A ring of 15 squares around 1/6 of a flux quantum

· · A · ·
B C D E ·
F ○ ○ G H
I J K L M
· N O · ·

A flux f = 1/6 threads the hole ○, and the lettered unit squares are field-free, with Neumann walls. Bound the lowest eigenvalue λ₁ of the continuum magnetic Laplacian.

Bounds, including those on the difference between two levels, are rounded outwards (lower ones down, upper ones up). Gaps and that difference come from the printed bounds.

For an upper bound, let ψ have constant modulus, and let its phase change only across the strips from the hole to the outside: C and F of length 1; AD, GH, JN and KO of length 2. They add like resistors, to Σ1/length = 4, so λ₁ ≤ (π/3)²/(15×4) ≤ 0.0183.

From below, split ψ into its means on the squares and a remainder, which costs at least π². That gives 1/λ₁ ≤ 1/a + 1/π², where a is the lowest level of the squares' graph Laplacian, with the phase π/3 on IJ. Less 0.00764, that matrix has these Gaussian pivots:

square | neighbours | diagonal | pivot
A | D | 0.99236 | 0.992
B | C F | 1.99236 | 1.992
C | B D | 1.99236 | 1.490
D | A C E | 2.99236 | 1.314
E | D G | 1.99236 | 1.231
F | B I | 1.99236 | 1.182
G | E H L | 2.99236 | 2.143
H | G M | 1.99236 | 1.526
I | F J | 1.99236 | 1.127
J | I K N | 2.99236 | 2.105
K | J L O | 2.99236 | 2.517
L | G K M | 2.99236 | 1.953
M | H L | 1.99236 | 0.443
N | J O | 1.99236 | 1.339
O | K N | 1.99236 | 9.8×10⁻⁵

All 15 are positive, so a > 0.00764 and λ₁ ≥ 0.00763. On Crouzeix–Raviart triangles of diameter h:

h | edges | Liu's bound | linear Ritz | gap/Ritz | time
1 | 103 | 0.0085 | 0.0114 | 25% | 10 ms
1/2 | 386 | 0.0092 | 0.0104 | 12% | 30 ms
1/4 | 1492 | 0.00958 | 0.01004 | 4.6% | 50 ms
1/8 | 5864 | 0.00971 | 0.00990 | 1.9% | 0.2 s

Given Liu's bound on a higher level, Lehmann–Goerisch with quartic elements encloses two.

f | graph bound | given | λ₁ | λ₂ | strips' bound
1/12 | 0.00191 | λ₃ ≥ 0.38 | 0.002461 to 0.002462 | 0.2864 to 0.2865 | π²/2160 ≤ 0.00457
1/6 | 0.00763 | λ₃ ≥ 0.429 | 0.009802 to 0.009804 | 0.2419 to 0.2421 | π²/540 ≤ 0.0183
1/4 | 0.0169 | λ₃ ≥ 0.477 | 0.02186 to 0.02187 | 0.2000 to 0.2001 | π²/240 ≤ 0.0412
1/3 | 0.0296 | λ₃ ≥ 0.523 | 0.03822 to 0.03824 | 0.1619 to 0.1620 | π²/135 ≤ 0.0732
5/12 | 0.0444 | λ₃ ≥ 0.559 | 0.05738 to 0.05739 | 0.1296 to 0.1298 | 5π²/432 ≤ 0.115
1/2 | 0.0543 | λ₃ ≥ 0.575 | 0.06994 to 0.06996 | 0.1127 to 0.1128 | π²/60 ≤ 0.165

At f = 1/2 they avoid crossing by 0.0427 to 0.0429, and the lower quartic state has these probabilities, in percent and uncertified:

   ·    ·  4.1    ·    ·
<0.1  0.9  3.9  7.1    ·
 1.2    ○    ○  9.7 11.2
 4.0  7.1  9.6 11.0 11.8
   ·  8.6  9.8    ·    ·